Barta and Temple with polynomials for a Coulomb-plus-linear potential in a disc

(a) A particle in the unit disc, with ψ = 0 on the boundary, has H = −∇² + V with V = −3/r − 2r (ħ²/2m = 1). E₀ is its lowest energy with angular momentum ℓ = 1. Enclose E₀.
(b) As in (a), with V = −3/r − 8r.

Bounds are rounded outwards (lower ones down, upper ones up), the second level without V is rounded down, and energy variances are rounded up. Gaps and percentages come from the rounded numbers as printed.

(a) Writing ψ = re^(iθ)f(r) makes f a radial function in 4 dimensions, with ∇²f = f″ + 3f′/r and weight r³.

If f > 0 inside, Barta's inequality gives E₀ ≥ inf U, where U = Hf/f.

For f = (1 − r)(1 − r/2) = 1 − 3r/2 + r²/2, Hf = 3/(2r) + 1/2 − 7r/2 + 3r² − r³, and
  r(2 − r)(1 − r)(U − 31/5) = 3 − 57r/5 + 58r²/5 − r³/5 − 2r⁴ = (r − 1/2)²[(1 − r)(21/5 + 2r) + 19/16] + (361/80)(r − 23/38)² ≥ 0
so E₀ ≥ 31/5 = 6.2.

For f = (1 − r)(1 − r/4 − r²/4) = 1 − 5r/4 + r³/4, Hf = 3/(4r) + 15/4 − 23r/4 + 7r²/4 − r⁴/2, and
  r(4 − r − r²)(U − 41/6) = 3 − 28r/3 + 11r²/6 + 53r³/6 + 2r⁴ = (r − 1/2)²(575/48 + 65r/6 + 2r²) + (3/16)(r − 1/6)² ≥ 0
so E₀ ≥ 41/6 > 6.8333.

Without V the second level of this sector is j² > 49, with j the second zero of the Bessel function of order 1. As for hydrogen, −(1/6)∇² − 3/r ≥ −1²/(1/6) = −6, which leaves 5/6 of the kinetic energy. As
  V + 3/r + 2 = 2 − 2r = 2(1 − r) ≥ 0
H's second level is E₁ ≥ 245/6 − 6 − 2 > 32 = ρ. If E₁ ≥ ρ, then (H − E₀)(H − ρ) ≥ 0, so a state of mean energy η < ρ and variance σ² gives Temple's bounds η − σ²/(ρ − η) ≤ E₀ ≤ η.

For f = 1 − 11r/10 − 3r²/10 + 2r³/5, (H − 7)f = 3/(10r) − 13/10 + 3r/5 + 31r²/10 − 11r³/5 − 4r⁴/5. Averaging over the normalized measure, ⟨rⁿ⟩ = 4/(n + 4). Then
  ‖f‖² = ⟨1 − 11r/5 + 61r²/100 + 73r³/50 − 79r⁴/100 − 6r⁵/25 + 4r⁶/25⟩ = 1 − 44/25 + 61/150 + 146/175 − 79/200 − 8/75 + 8/125 = 303/7000
  (f, (H − 7)f) = ⟨3/(10r) − 163/100 + 97r/50 + 59r²/20 − 631r³/100 + 93r⁴/100 + 139r⁵/50 − 16r⁶/25 − 8r⁷/25⟩ = 2/5 − 163/100 + 194/125 + 59/30 − 631/175 + 93/200 + 278/225 − 32/125 − 32/275 = 7723/693000
  ‖(H − 7)f‖² = ⟨9/(100r²) − 39/(50r) + 41/20 + 3r/10 − 451r²/50 + 224r³/25 + 181r⁴/20 − 73r⁵/5 − 3r⁶/25 + 88r⁷/25 + 16r⁸/25⟩ = 9/50 − 26/25 + 41/20 + 6/25 − 451/75 + 128/25 + 181/40 − 292/45 − 6/125 + 32/25 + 16/75 = 163/9000
so η = 7 + (7723/693000)/(303/7000) = 217702/29997 and σ² = (163/9000)/(303/7000) − (7723/29997)² < 0.353. Thus E₀ ≥ 217702/29997 − 0.353/(32 − 217702/29997) > 7.2431.

So 7.2431 ≤ E₀ ≤ 7.2575, a gap of 0.097% of the kinetic energy (14.9). Numerically (uncertified) E₀ ≈ 7.25664. On the same scale the lower bounds 6.2000, 6.8333 and 7.2431 miss it by 7.1%, 2.8% and 0.091%, and the upper by 0.0058%.

(b) For f = (1 − r)(1 − r/2) = 1 − 3r/2 + r²/2, Hf = 3/(2r) + 1/2 − 19r/2 + 12r² − 4r³, and
  r(2 − r)(1 − r)(U − 5/2) = 3 − 4r − 23r²/2 + 43r³/2 − 8r⁴ = (r − 2/3)²[r(65/6 − 8r) + 109/18] + (4/9)(r − 5/6)² ≥ 0
so E₀ ≥ 5/2 = 2.5.

For f = (1 − r)(1 − 2r²/5) = 1 − r − 2r²/5 + 2r³/5, Hf = 31/5 − 64r/5 + 34r²/5 + 16r³/5 − 16r⁴/5, and
  (1 − r)(5 − 2r²)(U − 18/5) = 13 − 46r + 206r²/5 + 44r³/5 − 16r⁴ = (r − 5/8)²[(1 − r)(136/5 + 16r) + 79/13] + (9/52)(r − 1/12)² ≥ 0
so E₀ ≥ 18/5 = 3.6.

As for hydrogen, −(1/6)∇² − 3/r ≥ −1²/(1/6) = −6, which leaves 5/6 of the kinetic energy. As
  V + 3/r + 8 = 8 − 8r = 8(1 − r) ≥ 0
H's second level is E₁ ≥ 245/6 − 6 − 8 > 26 = ρ.

For f = 1 − 4r/5 − 4r²/5 + 3r³/5, (H − 4)f = −3/(5r) + 24/5 − 57r/5 + 39r²/5 + 4r³ − 24r⁴/5. Averaging over the normalized measure, ⟨rⁿ⟩ = 4/(n + 4). Then
  ‖f‖² = ⟨1 − 8r/5 − 24r²/25 + 62r³/25 − 8r⁴/25 − 24r⁵/25 + 9r⁶/25⟩ = 1 − 32/25 − 16/25 + 248/175 − 4/25 − 32/75 + 18/125 = 143/2625
  (f, (H − 4)f) = ⟨−3/(5r) + 132/25 − 369r/25 + 318r²/25 + 244r³/25 − 527r⁴/25 + 133r⁵/25 + 156r⁶/25 − 72r⁷/25⟩ = −4/5 + 132/25 − 1476/125 + 212/25 + 976/175 − 527/50 + 532/225 + 312/125 − 288/275 = 401/173250
  ‖(H − 4)f‖² = ⟨9/(25r²) − 144/(25r) + 918/25 − 594r/5 + 5001r²/25 − 3342r³/25 − 1911r⁴/25 + 4296r⁵/25 − 1472r⁶/25 − 192r⁷/5 + 576r⁸/25⟩ = 18/25 − 192/25 + 918/25 − 2376/25 + 3334/25 − 13368/175 − 1911/50 + 5728/75 − 2944/125 − 768/55 + 192/25 = 527/57750
so η = 4 + (401/173250)/(143/2625) = 38153/9438 and σ² = (527/57750)/(143/2625) − (401/9438)² < 0.166. Thus E₀ ≥ 38153/9438 − 0.166/(26 − 38153/9438) > 4.0349.

So 4.0349 ≤ E₀ ≤ 4.0425, a gap of 0.052% of the kinetic energy (14.7). Numerically (uncertified) E₀ ≈ 4.04193. On the same scale the lower bounds 2.5000, 3.6000 and 4.0349 miss it by 10%, 3.0% and 0.048%, and the upper by 0.0039%.